N-representability conditions beyond T1 and T2: 6 electrons in 6 orbitals of isopentane with its C5–H15, C5–H16 and C5–H17 bonds stretched to 2.20 Å

Isopentane (C₅H₁₂, SMILES CCC(C)C, with its heavy atoms numbered from the left), with its C5–H15, C5–H16 and C5–H17 bonds stretched from 1.09 to 2.20 Å. We keep 6 electrons in 6 atom-centred combinations of RHF/6-31G* orbitals, and freeze the other 36. They are 1 = p(C5), 2 = s(H15), 3 = s(H17), 4 = s(C5), 5 = p′(C5), 6 = s(H16).

H = Σ h_pq E_pq + ½ Σ (pq|rs)(E_pq E_rs − δ_qr E_ps), where E_pq = a_p†a_q + b_p†b_q, and a and b annihilate up and down electrons. Our bounds are for this finite model, defined by these rounded integrals, with h_pq = h_qp, (pq|rs) = (qp|rs) = (rs|pq) and all others zero. Repulsion integrals under 3 were replaced by their mean field. All energies are in millihartree.
h11 = −2076, h22 = −1520, h33 = −1509, h44 = −2439, h55 = −2077, h66 = −1509, h12 = 18, h13 = −33, h14 = −17, h15 = 2, h16 = 3, h23 = −18, h24 = −67, h25 = 18, h26 = −18, h34 = −47, h35 = 3, h36 = −7, h45 = −17, h46 = −47, h56 = −33
(11|11) = 600, (11|22) = 251, (11|33) = 259, (11|44) = 565, (11|55) = 537, (11|66) = 234, (22|22) = 600, (22|33) = 152, (22|44) = 271, (22|55) = 251, (22|66) = 152, (33|33) = 629, (33|44) = 250, (33|55) = 234, (33|66) = 150, (44|44) = 663, (44|55) = 565, (44|66) = 250, (55|55) = 600, (55|66) = 259, (66|66) = 628
(12|12) = 5, (13|13) = 6, (14|14) = 101, (15|15) = 31, (24|24) = 4, (25|25) = 5, (45|45) = 101, (56|56) = 6
(11|12) = 16, (11|13) = −17, (11|14) = 10, (11|16) = 6, (11|23) = 4, (11|24) = −3, (11|25) = 13, (11|26) = 5, (11|35) = 4, (11|56) = −16, (22|13) = −3, (22|14) = −28, (22|15) = 7, (22|24) = −11, (22|45) = −28, (22|56) = −3, (33|12) = 5, (33|13) = −5, (33|14) = 42, (33|15) = −4, (33|34) = −10, (33|36) = 3, (33|45) = −10, (33|56) = −3, (44|12) = 11, (44|13) = −16, (44|14) = −6, (44|16) = 4, (44|23) = 4, (44|24) = −16, (44|25) = 11, (44|26) = 4, (44|34) = −8, (44|35) = 4, (44|45) = −6, (44|46) = −8, (44|56) = −16, (55|12) = 13, (55|13) = −16, (55|16) = 4, (55|23) = 5, (55|24) = −3, (55|25) = 16, (55|26) = 4, (55|35) = 6, (55|45) = 10, (55|56) = −17, (66|13) = −3, (66|14) = −10, (66|15) = −4, (66|25) = 5, (66|36) = 3, (66|45) = 42, (66|46) = −10, (66|56) = −5
(12|14) = 8, (12|25) = 3, (12|45) = 4, (13|14) = 8, (14|25) = 4, (14|34) = −4, (25|45) = 8, (45|46) = −4, (45|56) = 8

We want a narrow window on the energy E of the lowest singlet. What should we reach for if even the three-index conditions T1 and T2 aren't enough? The variational 2-RDM (two-electron reduced density matrix) lower bound, or bootstrap, is a semidefinite program. Its unknowns are the one- and two-body moments (expectation values), and it minimizes ⟨H⟩ under conditions that the true state meets. The moments that it finds, the minimizer, need not be those of any state. They can be taken real, and averaged over spin rotations. We start with the sum rules ⟨N⟩ = 6, ⟨E_pq N⟩ = 6⟨E_pq⟩ and ⟨S²⟩ = 0, and with ⟨O†O⟩ ≥ 0 for every O that removes two electrons (the P condition), adds two (Q) or moves one (G). Once we have added the three-index conditions, we set a target for the gap. At each step we try several further conditions, and keep the cheapest that meets the target, or else the cheapest that gains at least nine tenths as much as the best.

For orbital 1, say, S1 is its spin, and s1 projects on single occupation. A configuration lists the number of electrons in each orbital. The upper bound comes from a trial state, here the lowest singlet eigenvector, at −7298.479. Its main configurations, with their weights rounded down, are 011211 17.9%, 111111 17.8%, 111201 17.6%, 101211 5.1%, 012111 3.0%, 111102 3.0%. Numbers are computed in floating point unless they are called proved. Proved bounds are rounded outwards. Unproved energies and gains can be off by 1 in their last digit, as we round them so that they add up. Working uses the printed numbers, an expectation value given without working uses the unrounded moments, and a 0 may be a small number rounded.

P, Q and G give −7319.508, which leaves a gap of 21.029. We show a few of the moments, rounded, in units of 10⁻³. We mostly pick ones that differ a lot from the trial state's.
moment | meaning | trial state | minimizer
s4 | s(C5) singly occupied | 367 | 302
S1·S5 | spin correlation of p(C5) and p′(C5) | 33 | 77
S1·S6 | spin correlation of p(C5) and s(H16) | −9 | −46
S2·S5 | spin correlation of s(H15) and p′(C5) | −138 | −155
S3·S5 | spin correlation of s(H17) and p′(C5) | −8 | −46
E41² | a pair from p(C5) to s(C5) | −97 | −197
E54² | a pair from s(C5) to p′(C5) | −96 | −196
Against the trial state, the minimizer changes the terms of H that move no electrons by −10.87. Among the others, it saves most on moving a pair from p(C5) to s(C5) (−10.16), then a pair from s(C5) to p′(C5) (−10.14).

Erdahl's T1 condition is ⟨O†O + OO†⟩ ≥ 0 for any sum O of products of three annihilators. The three-body terms cancel. T2 is like T1, but for products of a creator followed by two annihilators. The negative eigenvalues of the whole T1 matrix, over spin orbitals, add up to −1454 in those units, with most weight on products of the orbitals 145 (6%), 134 (5%), 456 (5%) and 124 (4%). Those of T2 add up to −5681, led by 4†24 (2%), 1†56 (2%), 5†13 (2%) and 4†34 (2%).

T2′ extends T2 by letting each of its two squares add its own single annihilators, on any of the same orbitals, to O.
Adding all of T1, which costs 2695, leaves 5.522. Adding all of T2′ as well, which costs 30201, leaves 1.784.

Step 1. Together they give −7300.263, which leaves a gap of 1.784. We set a target of 0.1. The unit is now 10⁻⁴.
moment | meaning | trial state | minimizer
S1·S5 | spin correlation of p(C5) and p′(C5) | 332 | 386
S1·S6 | spin correlation of p(C5) and s(H16) | −89 | −184
S3·S5 | spin correlation of s(H17) and p′(C5) | −82 | −178
E41² | a pair from p(C5) to s(C5) | −968 | −1027
E54² | a pair from s(C5) to p′(C5) | −956 | −1013
Against the trial state, the minimizer changes the terms of H that move no electrons by −1.87. Among the others, it saves most on moving a pair from p(C5) to s(C5) (−0.59), then a pair from s(C5) to p′(C5) (−0.58).

We can ask that a few orbitals have a positive reduced density matrix, with only the electron numbers and spins that the other orbitals can complete. Its higher moments are new unknowns, shared with any other condition on those orbitals. Three-positivity is ⟨O†O⟩ ≥ 0 for every O with terms of degree one and three, with the three-body moments as new unknowns.
A condition's cost is its number of Lagrange multipliers: one for an equation or inequality, and r(r + 1)/2 for each spin block with r rows, which makes 2034 for P, Q and G. Its least eigenvalue is that of its matrix at the current minimizer, in the moments' units, with a row for each distinct product of operators. Its gain is the rise in the bound when we add it and solve again. A density matrix has a row for each allowed state. Higher moments are chosen to make the least eigenvalue as large as possible, even where kept conditions share them.
To search for good orbitals for a type and size of condition, we find its least eigenvalue on up to 20 sets, and try those where it is lowest.
condition | cost | least eigenvalue | gain
density matrix of {4,5,6} | 105 | 0.02 | 0.000
density matrix of {1,2,4,5} | 860 | −0.21 | 0.253
density matrix of {1,3,4,5} | 860 | −0.22 | 0.267
density matrix of {1,4,5,6} | 860 | −0.22 | 0.269
density matrices of all triples | 2100 | 0.02 | 0.000
three-positivity on {1,2,4,5} | 5732 | −1.1 | 0.020
three-positivity on {1,2,3,4,5} | 21330 | −7.2 | 0.525
three-positivity on {1,2,4,5,6} | 21330 | −7.4 | 0.528
We keep three-positivity on {1,2,4,5,6}, and the gap falls to 1.256.

Step 2.
moment | meaning | trial state | minimizer
S1·S6 | spin correlation of p(C5) and s(H16) | −89 | −146
S3·S5 | spin correlation of s(H17) and p′(C5) | −82 | −141
S3·S6 | spin correlation of s(H17) and s(H16) | −629 | −587
E41² | a pair from p(C5) to s(C5) | −968 | −1000
E54² | a pair from s(C5) to p′(C5) | −956 | −1000

The Brillouin conditions are ⟨[H, E_pq]⟩ = 0, which holds in any eigenstate.
condition | cost | least eigenvalue | gain
Brillouin conditions | 15 | – | 0.018
density matrix of {1,3,4} | 105 | 0.06 | 0.000
density matrix of {1,2,3,4} | 860 | −0.15 | 0.186
density matrix of {1,3,4,5} | 860 | −0.21 | 0.416
density matrix of {1,3,4,6} | 860 | −0.08 | 0.115
three-positivity on {1,3,4,5} | 5732 | −0.69 | 0.051
three-positivity on {1,2,3,4,5} | 21330 | −5.7 | 0.431
three-positivity on {1,3,4,5,6} | 21330 | −5.2 | 0.364
The last addition has raised the gain of the density matrix of {1,3,4,5} from 0.267 to 0.416. We keep the density matrix of {1,3,4,5}, and the gap falls to 0.840.

Step 3.
moment | meaning | trial state | minimizer
S1·S5 | spin correlation of p(C5) and p′(C5) | 332 | 348
S1·S6 | spin correlation of p(C5) and s(H16) | −89 | −114
S3·S5 | spin correlation of s(H17) and p′(C5) | −82 | −115
E41² | a pair from p(C5) to s(C5) | −968 | −991
E54² | a pair from s(C5) to p′(C5) | −956 | −976

condition | cost | least eigenvalue | gain
density matrix of {1,2,3} | 105 | 0.27 | 0.000
density matrix of {1,2,3,4} | 860 | −0.05 | 0.134
density matrix of {2,3,4,5} | 860 | −0.04 | 0.115
density matrix of {2,3,4,6} | 860 | −0.06 | 0.079
three-positivity on {1,2,3,4} | 5732 | 0.84 | 0.001
three-positivity on {1,2,3,4,5} | 21330 | −2.8 | 0.246
three-positivity on {1,3,4,5,6} | 21330 | −2.2 | 0.196
We keep three-positivity on {1,2,3,4,5}, and the gap falls to 0.594.

We stop here, as the program now has too many unknowns.

These three additions cost 43520, and fall short of the target. Leaving out each addition in turn would lose 0.456, 0.231 and 0.246. With our additions but without T2′, the gap would be 0.823.

For the conditions that we kept, the Lagrange multipliers write H as a constant plus terms with nonnegative expectation values (a sum-of-squares certificate, too long to print). Rounding them and the trial state, checking in exact arithmetic and rounding the result outwards proves −7299.074 ≤ E ≤ −7298.478.
Evaluating the certificate in the trial state shows where the remaining gap is, rounded so as to add up: 0.008 in P, 0.010 in all of T1, 0.107 in all of T2′, 0.281 in three-positivity on {1,2,4,5,6}, 0.053 in the density matrix of {1,3,4,5} and 0.135 in three-positivity on {1,2,3,4,5}. The other conditions have under 0.001 each.